Choosing N-representability conditions beyond P, Q and G: 8 electrons in 7 orbitals of aminocarbene with its C–N bond stretched to 3.20 Å

Aminocarbene (CH₃N, SMILES [CH]N), with its C–N bond stretched from 1.30 to 3.20 Å. Bond lengths in Å: C–H3 1.11. We keep 8 electrons in 7 delocalized RHF/cc-pVDZ orbitals, named by their main parts, and freeze the other 8. Filled in the mean field: 1 = σ(C–H3) + sp(C), 2 = σ(C–N), 3 = σ(C–H3) − sp(C), 4 = p(N). Empty: 5 = σ*(C–N), 6 = p(C), 7 = σ*(C–H3).

H = Σ h_pq E_pq + ½ Σ (pq|rs)(E_pq E_rs − δ_qr E_ps), where E_pq = a_p†a_q + b_p†b_q, and a and b annihilate up and down electrons. Our bounds are for this finite model, defined by these rounded integrals, with h_pq = h_qp, (pq|rs) = (qp|rs) = (rs|pq) and all others zero. Repulsion integrals under 15 were replaced by their mean field. All energies are in millihartree.
h11 = −3240, h22 = −3052, h33 = −2824, h44 = −2543, h55 = −2866, h66 = −2781, h77 = −2217, h12 = −42, h13 = −13, h17 = −243, h23 = −23, h25 = 28, h27 = 39, h35 = 45, h37 = −126, h46 = 22
(11|11) = 634, (11|22) = 242, (11|33) = 497, (11|44) = 154, (11|55) = 426, (11|66) = 539, (11|77) = 589, (22|22) = 531, (22|33) = 253, (22|44) = 512, (22|55) = 376, (22|66) = 246, (22|77) = 225, (33|33) = 557, (33|44) = 172, (33|55) = 416, (33|66) = 517, (33|77) = 473, (44|44) = 638, (44|55) = 312, (44|66) = 161, (44|77) = 147, (55|55) = 451, (55|66) = 433, (55|77) = 381, (66|66) = 608, (66|77) = 478, (77|77) = 622
(12|12) = 21, (13|13) = 92, (15|15) = 59, (16|16) = 86, (17|17) = 106, (23|23) = 28, (24|24) = 80, (25|25) = 119, (35|35) = 40, (36|36) = 49, (37|37) = 79, (56|56) = 22, (57|57) = 19, (67|67) = 26
(11|12) = −40, (11|13) = 62, (11|17) = 70, (11|23) = −55, (11|25) = 107, (11|35) = 26, (22|12) = 27, (22|17) = 19, (22|23) = 51, (22|25) = −134, (22|35) = −45, (22|37) = 19, (33|13) = −49, (33|17) = 39, (33|23) = −55, (33|25) = 91, (33|27) = −19, (33|35) = 26, (33|37) = 64, (44|12) = 27, (44|23) = 67, (44|25) = −143, (44|35) = −40, (44|46) = −22, (55|13) = −27, (55|15) = 20, (55|17) = 72, (55|25) = 20, (55|37) = 44, (66|13) = −41, (66|17) = 101, (66|23) = −53, (66|25) = 106, (66|27) = −21, (66|35) = 21, (66|37) = 56, (66|46) = 15, (77|12) = −42, (77|13) = 79, (77|23) = −56, (77|25) = 93, (77|35) = 19, (77|37) = −40
(12|13) = −19, (12|15) = 27, (12|35) = −16, (12|37) = 18, (13|17) = −24, (13|27) = 18, (13|37) = −59, (15|35) = −26, (15|57) = 24, (16|36) = −41, (16|67) = 36, (17|25) = 25, (17|27) = −20, (17|37) = 56, (23|25) = −48, (24|34) = 16, (24|45) = −22, (25|35) = 22, (27|37) = −21

How cheaply can we bound the energy E of the lowest singlet to within 0.4? The variational 2-RDM (two-electron reduced density matrix) lower bound, or bootstrap, is a semidefinite program. Its unknowns are the one- and two-body moments (expectation values), and it minimizes ⟨H⟩ under conditions that the true state meets. The moments that it finds, the minimizer, need not be those of any state. They can be taken real, and averaged over spin rotations and the changes of orbitals' signs that leave H unchanged. We start with the sum rules ⟨N⟩ = 8, ⟨E_pq N⟩ = 8⟨E_pq⟩ and ⟨S²⟩ = 0, and with ⟨O†O⟩ ≥ 0 for every O that removes two electrons (the P condition), adds two (Q) or moves one (G). At each step we try further conditions, going on to larger ones, up to a limit, if none gains much. We shortlist them by their results, and from that list keep the cheapest that meets the target, or else the cheapest that gains at least half as much as the best.

For orbital 1, say, n1 = E11, m1 = 2 − n1, q1 = n1 − 1, S1 is its spin, and z1, s1 and d1 project on zero, single and double occupation. A configuration lists the number of electrons in each orbital. The upper bound comes from a trial state, here the lowest singlet eigenvector, at −14199.994. Its main configurations, with their weights rounded down, are 2221100 88.1%, 2121200 4.1%, 2211200 2.7%, 2201120 1.1%, 1211120 0.83%, 2211101 0.65%. Numbers are computed in floating point unless they are called proved. Proved bounds are rounded outwards. Unproved energies and gains can be off by 1 in their last digit, as we round them so that they add up. Working uses the printed numbers, an expectation value given without working uses the unrounded moments, and a 0 may be a small number rounded.

Step 1. P, Q and G give −14210.547, which leaves a gap of 10.553. We show a few of the moments, rounded, in units of 10⁻⁴. We mostly pick ones that differ a lot from the trial state's, or that a test below depends on.
moment | meaning | trial state | minimizer
s5 | σ*(C–N) singly occupied | 9271 | 8152
S2·S5 | spin correlation of σ(C–N) and σ*(C–N) | 0 | −29
S3·S4 | spin correlation of orbital 3 and p(N) | −212 | −565
S4·S5 | spin correlation of p(N) and σ*(C–N) | −6935 | −6288
S4·S6 | spin correlation of p(N) and p(C) | 0 | −162
E61² | a pair from orbital 1 to p(C) | −1445 | −1957
E71² | a pair from orbital 1 to σ*(C–H3) | −1037 | −1495
Against the trial state, the minimizer changes the terms of H that move no electrons by +8.94. Among the others, it saves most on moving a pair from orbital 1 to σ*(C–H3) (−4.86), then a pair from orbital 1 to p(C) (−4.40), then an electron from orbital 1 to σ*(C–H3) (−4.33).

Erdahl's T1 condition is ⟨O†O + OO†⟩ ≥ 0 for any sum O of products of three annihilators. The three-body terms cancel. T2 is like T1, but for products of a creator followed by two annihilators. The negative eigenvalues of the whole T1 matrix, over spin orbitals, add up to −3756 in those units, with most weight on products of the orbitals 356 (14%), 156 (9%), 167 (6%) and 445 (6%). Those of T2 add up to −16709, led by 5†45 (4%), 6†46 (3%), 4†36 (3%) and 6†56 (3%).

To find the numbered tests, we scan thousands of simple inequalities at the minimizer, and pick a few that it breaks, favouring short ones with a large estimated gain.

(1) The spin of p(N) can couple to σ*(C–N) only while that holds one electron, and S4·S5 is −¾ in a singlet and ¼ in a triplet. So S4·S5 ≥ −¾ s5.
⟨¾ s5 + S4·S5⟩ = ¾(8152) + (−6288) = −174, which is impossible. The trial state gives 18.9.

(2) An odd number of electrons in p(N) leaves a net spin. With Y = q4 and T = 2 S2 + S4 + 2 S5, Y + 2Tz is odd, so its square is at least 1, and averaging over rotations gives 3Y² + 4T² ≥ 3.
⟨Y²⟩ = ⟨1 − s4⟩ = 10000 − 9707 = 293
⟨T²⟩ = ⟨3 s2 + ¾ s4 + 3 s5 + 4 S2·S4 + 8 S2·S5 + 4 S4·S5⟩ = 3(401) + ¾(9707) + 3(8152) + 4(−268) + 8(−29) + 4(−6288) ≈ 6483
⟨3Y² + 4T² − 3⟩ = 3(293) + 4(6483) − 30000 = −3189, which is impossible. The trial state gives 426.

T2′ extends T2 by letting each of its two squares add its own single annihilators, on any of the same orbitals, to O. Braces limit O to some orbitals. Three sets in braces give the orbitals for each of O's three factors. We can ask that a few orbitals have a positive reduced density matrix, with only the electron numbers and spins that the other orbitals can complete. Its higher moments are new unknowns, shared with any other condition on those orbitals. Occupation probabilities are only the diagonal of a density matrix: each pattern of up and down electrons on the orbitals gets a nonnegative probability.
A condition's cost is its number of Lagrange multipliers: one for an equation or inequality, and r(r + 1)/2 for each spin block with r rows, which makes 3724 for P, Q and G. Its least eigenvalue is that of its matrix at the current minimizer, in the moments' units, with a row for each distinct product of operators. Its gain is the rise in the bound when we add it and solve again. A density matrix has a row for each allowed state. Higher moments are chosen to make the least eigenvalue as large as possible, even where kept conditions share them.
To search for good orbitals for a type of condition, we estimate the gains of many choices, solve with up to three of the most promising, and list the best. Other candidates may just take the orbitals of a numbered test. In all we solve with 19 conditions, and list 8.
condition | cost | least eigenvalue | gain
occupation probabilities of {2,4,5} | 36 | −7.2 | 0.774
(1) for every choice of orbitals | 42 | – | 0.277
T2′ on {4,5} | 81 | −116 | 0.276
(2) for every choice of orbitals | 105 | – | 0.468
T2 on {1,3,7} | 423 | −43 | 1.215
T2 on {1,3,7}†{1,5}{1,3,7} | 681 | −177 | 3.313
density matrix of {1,3,5,7} | 902 | −5.2 | 7.327
T1 on {6,7}{1,3,6}{1,2,3,5,7} | 925 | −257 | 4.038
We keep the density matrix of {1,3,5,7}, and the gap falls to 3.226.

Step 2.
moment | meaning | trial state | minimizer
s5 | σ*(C–N) singly occupied | 9271 | 8687
S4·S6 | spin correlation of p(N) and p(C) | 0 | −177
S5·S6 | spin correlation of σ*(C–N) and p(C) | −8 | 105
E53 | an electron from orbital 3 to σ*(C–N) | −1624 | −1785
E71E52 | electrons from orbital 1 to σ*(C–H3) and from σ(C–N) to σ*(C–N) | 31 | −295

The negative eigenvalues of T1 add up to −1737, led by 356 (13%), 156 (10%), 167 (8%) and 367 (5%). Those of T2 add up to −7324, led by 6†46 (6%), 6†56 (5%), 5†45 (5%) and 4†16 (3%).

(3) W = S4·S6 − S5·S6 vanishes unless p(C) has an unpaired electron. If only orbital 4 has one too, W ≥ −¾, and if only 5 has, W ≥ −¼. If both have, W is 0 in the quartet and ±½√3 in the doublets. So, rounding down, W ≥ −⅞ s6.
⟨⅞ s6 + S4·S6 − S5·S6⟩ = ⅞(84) + (−177) − 105 = −208.5, which is impossible. The trial state gives 17.7.

Doublet or quartet limits O to that spin.
We solve with 17 conditions, and list 8.
condition | cost | least eigenvalue | gain
(3) alone | 1 | – | 0.252
quartet T2 on {4,5,6} | 45 | −145 | 0.360
density matrix of {4,5,6} | 105 | −15 | 0.554
T1 on {6}{1,3,5}{1,2,3,5,7} | 276 | −137 | 0.834
T2 on {3,5,6}†{4,5}{4,6} | 276 | −147 | 0.371
T2 on {4,5,6} | 423 | −152 | 0.374
T2′ on {3,4,6} | 606 | −83 | 0.389
T1 on {6,7}{1,3,6}{1,2,3,5,7} | 925 | −137 | 0.919
We keep the density matrix of {4,5,6}, and the gap falls to 2.672.

Step 3.
moment | meaning | trial state | minimizer
q4 | excess electrons in p(N) | −11 | 124
s4 | p(N) singly occupied | 9988 | 9839
m1n6 | holes in orbital 1 times electrons in p(C) | 409 | 522
m1n7 | holes in orbital 1 times electrons in σ*(C–H3) | 228 | 308
E53 | an electron from orbital 3 to σ*(C–N) | −1624 | −1795

The negative eigenvalues of T1 add up to −1508, led by 167 (12%), 345 (6%), 356 (6%) and 367 (6%). Those of T2 add up to −5812, led by 6†46 (3%), 4†16 (2%), 7†47 (2%) and 6†45 (2%).

(4) An odd number of electrons in orbital 1, p(C) and σ*(C–H3) leaves a net spin. With Y = m1 − n6 − n7 + 1 and T = S1 − S6 + S7, Y + 2Tz is odd, so 3Y² + 4T² ≥ 3.
⟨Y²⟩ = ⟨1 + 3 m1 − n6 − n7 + 2 z1 + 2 d6 + 2 d7 − 2 m1n6 − 2 m1n7 + 2 n6n7⟩ = 10000 + 3(372) − 705 − 336 + 2(103) + 2(316) + 2(105) − 2(522) − 2(308) + 2(103) = 9669
⟨T²⟩ = ⟨¾ s1 + ¾ s6 + ¾ s7 − 2 S1·S6 + 2 S1·S7 − 2 S6·S7⟩ = ¾(166) + ¾(74) + ¾(125) − 2(7) + 2(−26) − 2(1) ≈ 206
⟨3Y² + 4T² − 3⟩ = 3(9669) + 4(206) − 30000 = −169, which is impossible. The trial state gives 146. Mixing in 169/315 ≈ 54% of the trial state would repair it, so alone it can close at most that much of the gap.

We solve with 17 conditions, and list 8.
condition | cost | least eigenvalue | gain
(4) alone | 1 | – | 0.023
quartet T2 on {1,3,4} | 45 | −2.5 | 0.002
(4) for every choice of orbitals | 105 | – | 0.023
T1 on {6}{1,3,5}{1,2,3,5,7} | 276 | −51 | 0.572
T2′ on {1,6,7} | 606 | −22 | 0.043
T2 on {1,2,3,5,7}†{1,7}{2,7} | 750 | −15 | 0.258
density matrix of {1,2,3,7} | 902 | −0.92 | 1.201
T1 on {6,7}{1,3,6}{1,2,3,5,7} | 925 | −45 | 0.675
We keep the density matrix of {1,2,3,7}, and the gap falls to 1.471.

Step 4.
moment | meaning | trial state | minimizer
q4 | excess electrons in p(N) | −11 | 65
s4 | p(N) singly occupied | 9988 | 9903
s5 | σ*(C–N) singly occupied | 9271 | 9132
E53 | an electron from orbital 3 to σ*(C–N) | −1624 | −1746
E63² | a pair from orbital 3 to p(C) | −2167 | −2286
Against the trial state, the minimizer changes the terms of H that move no electrons by +2.47. Among the others, it saves most on moving an electron from orbital 3 to σ*(C–N) (−1.80), then a pair from orbital 3 to p(C) (−0.58), then two electrons from orbital 1 and σ(C–N) to σ*(C–N) and σ*(C–H3) (−0.58).

The negative eigenvalues of T1 add up to −812, led by 167 (11%), 136 (7%), 356 (6%) and 367 (5%). Those of T2 add up to −3283, led by 6†46 (3%), 4†36 (3%), 6†56 (3%) and 6†36 (3%).

We solve with 27 conditions, and list 11.
condition | cost | least eigenvalue | gain
occupation probabilities of {3,4,5} | 36 | 0.64 | 0.005
T2′ on {1,2} | 81 | 31 | 0.000
density matrix of {3,4,5} | 105 | −0.94 | 0.083
T1 on {6}{1,3,5}{1,3,5,7} | 141 | −32 | 0.298
T2 on {4}†{4,6}{1,2,3,5,7} | 265 | −28 | 0.096
T1 on {6,7}{1,3,5}{1,3,5,6} | 423 | −32 | 0.298
T2 on {3,4,5} | 423 | −1.2 | 0.000
T2 on {4}†{4,6,7}{1,2,3,5,6} | 540 | −28 | 0.096
T1 on {1,3,5,6,7} | 875 | −32 | 0.326
T2 on {1,2,3,5,7}†{4}{1,2,3,5,7} | 1600 | −43 | 0.357
T1 on {1,2,3,5,6,7} | 2695 | −43 | 0.481
We keep T1 on {6}{1,3,5}{1,3,5,7}, and the gap falls to 1.173.

Step 5.
moment | meaning | trial state | minimizer
q4 | excess electrons in p(N) | −11 | 35
s4 | p(N) singly occupied | 9988 | 9932
S3·S4 | spin correlation of orbital 3 and p(N) | −212 | −262
E53 | an electron from orbital 3 to σ*(C–N) | −1624 | −1718
E51E72 | electrons from orbital 1 to σ*(C–N) and from σ(C–N) to σ*(C–H3) | −97 | −216

The negative eigenvalues of T1 add up to −892, led by 445 (8%), 356 (8%), 367 (8%) and 346 (7%). Those of T2 add up to −3524, led by 4†36 (6%), 5†36 (6%), 6†46 (5%) and 6†56 (5%).

We solve with 18 conditions, and list 11.
condition | cost | least eigenvalue | gain
occupation probabilities of {1,4,6} | 36 | 0.70 | 0.000
density matrices of {1,2,4}, {1,2,5}, {1,4,6} and {4,6,7} | 420 | −0.37 | 0.025
T1 on {4,6}{1,2,3,5}{1,2,3,5} | 606 | −74 | 0.098
T2 on {1,2,3,5} | 2380 | −13 | 0.022
T1 on {1,2,3,5,6,7} | 2695 | −16 | 0.183
T2 on {1,2,3,4,5,6,7}†{4}{1,2,3,4,5,6,7} | 5089 | −27 | 0.171
quartet T2 on {1,2,3,5,6}†{1,3,4,5,6,7}{2,3,4,5,6,7} | 5565 | −78 | 0.214
T2 on {1,2,3,5,6}†{4,6}{1,2,3,4,5} | 5595 | −83 | 0.112
all of T1 | 6958 | −82 | 0.292
T2′ on {1,2,3,4,6,7}†{1,3,6}{1,3,4,5,6} | 11355 | −82 | 0.162
T2 on {1,2,3,5,6,7}†{1,2,3,6}{1,2,3,4,5,6,7} | 34806 | −79 | 0.303
We keep T1 on {1,2,3,5,6,7}, and the gap falls to 0.990.

Step 6.
moment | meaning | trial state | minimizer
q4 | excess electrons in p(N) | −11 | 24
s4 | p(N) singly occupied | 9988 | 9944
S3·S4 | spin correlation of orbital 3 and p(N) | −212 | −249
E53 | an electron from orbital 3 to σ*(C–N) | −1624 | −1688
E71E52 | electrons from orbital 1 to σ*(C–H3) and from σ(C–N) to σ*(C–N) | 31 | −84

The negative eigenvalues of T1 add up to −831, led by 445 (10%), 356 (10%), 367 (9%) and 455 (8%). Those of T2 add up to −3018, led by 4†36 (8%), 5†36 (7%), 6†46 (7%) and 6†56 (6%).

condition | cost | least eigenvalue | gain
all of T1 | 6958 | −87 | 0.109
T2 on {1,2,3,5,6,7}†{1,2,3,6}{1,2,3,4,5,6,7} | 34806 | −84 | 0.178
T2 on {1,2,3,4,5,6,7}†{1,2,3,6}{1,2,3,4,5,6,7} | 47341 | −95 | 0.430
all of T2 | 69874 | −117 | 0.866
We keep all of T2, and the gap falls to 0.124.

These six additions cost 74619, and meet the target. Leaving out each addition in turn would lose 0.021, 0.004, 0.017, 0.000, 0.000 and 0.866. So T1 on {1,2,3,5,6,7}, the costliest that the target can spare, could now be dropped, which would save 2695 and leave a gap of 0.124. For comparison, P, Q and G would leave 3.583 with all of T1 at a cost of 6958, or 0.172 with all of T2′ at a cost of 74781.

For the conditions that we kept, the Lagrange multipliers write H as a constant plus terms with nonnegative expectation values (a sum-of-squares certificate, too long to print). Rounding them and the trial state, checking in exact arithmetic and rounding the result outwards proves −14200.118 ≤ E ≤ −14199.993.
Evaluating the certificate in the trial state shows where the remaining gap is, rounded so as to add up: 0.002 in P, 0.028 in Q, 0.005 in G, 0.008 in the density matrix of {1,3,5,7}, 0.004 in the density matrix of {4,5,6}, 0.005 in the density matrix of {1,2,3,7} and 0.072 in all of T2. The other conditions have under 0.001 each.